Gap between bands −2 and −1 in the continuum model of graphene twisted by 0.9°, with a 20 meV bias

Write wave vectors in the basis of two unit moiré reciprocal vectors, the second 60° anticlockwise of the first, so that G has integer entries and K = (1/3, 1/3). In one valley and in meV, layer 1 has 270 σ·p + 10 with p = k + G + K, and layer 2 has 270 σ·p − 10 with p = k + G − K. Tunnelling from 2 to 1 is T = Σ (60 + 100 σ·n) exp(iq·r), over q = (−1/3, −1/3), (2/3, −1/3), (−1/3, 2/3), where n is q's direction turned anticlockwise by 90°. Number the bands in order as …, −1, 1, …, continuing from the bare cones. Bound Δ = min E₋₁(k) − max E₋₂(k).

Bounds, including those on ‖W‖ and |k| below, are rounded outwards (lower ones down, upper ones up). Percentages and bounds on Δ come from the printed numbers.

T is 60 times one sum of three phases on its diagonal, and 100 times two others off it, and the three sums' squared sizes add up to 9. So W, which is all of H but the kinetic term, has ‖W‖ ≤ 3√(60² + 100²) + 10 ≤ 360.

H has no lowest level, so a truncated matrix A gives no bound by itself. In the window |E| < 110, and for |k| ≤ 0.578, an omitted wave keeps a margin d = 270(|G ± K| − 0.578) − 360 − 110. If every d is positive, the omitted block of H − E has an inverse between ±1/d, even while W is being switched on. So by the Schur complement, with N states kept, bands −2 and −1 lie between levels N/2 − 1 and N/2 of A − R and the same levels of A + R, where R = Σ W|p⟩⟨p|W/d over the omitted states. A bound counts only if it falls inside the window. Where a coarse search puts the edges:

states | least d | E₋₂ at (1/12, −1/12), in A | certified | E₋₁ at Γ, in A | certified
24 | 270(√(7/3) − 0.578) − 470 ≈ −214 | −36.38 | no bound | −11.74 | no bound
48 | 270(√(13/3) − 0.578) − 470 ≈ −64 | −35.22 | no bound | −11.47 | no bound
108 | 270(√(25/3) − 0.578) − 470 ≈ 153 | −35.218 | [−35.250, −35.185] | −11.256 | [−11.298, −11.214]
168 | 270(√(37/3) − 0.578) − 470 ≈ 322 | −35.218 | [−35.219, −35.217] | −11.255 | [−11.256, −11.254]

In A, E₋₂ is too low with 24 states, and E₋₁ is too low with 24 or 48 states. Threefold rotations leave 1/3 of the zone, a polygon with corners Γ = (0, 0), M′ = (1/2, −1/2), M = (0, 1/2), K′ = (2/3, −1/3) and K = (1/3, 1/3).

k | bare cones | E₋₂ | E₋₁
Γ | −156, −156 | [−37.3, −37.2] | [−11.3, −11.2]
M′ | −78, −78 | [−85.7, −85.6] | [−3.0, −2.9]
K | −156, 0 | [−82.0, −81.9] | [0.6, 0.7]
K′ | −156, 0 | [−87.3, −87.2] | [−0.7, −0.6]

A is affine in k. On a triangle, the top Ritz value of A + R in the centre's states up to band −2 is convex, and so greatest at a corner. Six triangles give E₋₂ ≤ −9.7:

corners | top Ritz value there
Γ, M, (1/6, 1/6) | −9.7, −81.5, −56.5
Γ, (1/4, −1/4), (1/3, −1/6) | −20.3, −48.0, −55.4
Γ, K′, K | −10.5, −69.2, −64.0
(1/6, 1/6), M, K | −57.5, −81.1, −77.3
(1/4, −1/4), M′, (1/3, −1/6) | −51.5, −83.6, −53.9
(1/3, −1/6), M′, K′ | −57.2, −81.8, −82.7

For E₋₁, add to A − R a large multiple of the projector on the centre's states up to band −2. By its rank, the least eigenvalue is still at most the level that bounds E₋₁. That is concave, and so least at a corner. Six triangles give E₋₁ ≥ −28.0:

corners | least eigenvalue there
Γ, M, (1/6, 1/6) | −24.3, −13.8, −5.9
Γ, (1/3, −1/6), K | −28.0, −11.3, −20.8
Γ, M′, (1/3, −1/6) | −23.4, −13.8, −7.3
(1/6, 1/6), M, K | −6.7, −9.7, −3.9
(1/3, −1/6), M′, K′ | −7.8, −9.8, −5.2
(1/3, −1/6), K′, K | −9.2, −13.8, −21.5

Conversely, E₋₂ ≥ −34.9549 at about (0.065, −0.060), found by the bisection below, and E₋₁ ≤ −11.2549 at Γ, so Δ ≤ 23.7000. The slack is the distance to that, as a share of its size. Now bisect the worst cell repeatedly, each half keeping its parent's bound if that is better.

triangles | max E₋₂ ≤ | min E₋₁ ≥ | Δ ≥ | slack | time
6 + 6 | −9.7 | −28.0 | −18.3 | 177% | 0.5 s
24 + 24 | −34.3 | −12.9 | 21.4 | 9.7% | 2.4 s
100 + 100 | −34.9476 | −11.2559 | 23.6917 | 0.035% | 12 s

So 23.6917 ≤ Δ ≤ 23.7000 meV. Discarding the cells whose bounds rule them out puts the maximum within 0.042 of (0.065, −0.06) and the minimum within 0.0046 of Γ, up to symmetry, so the gap is indirect.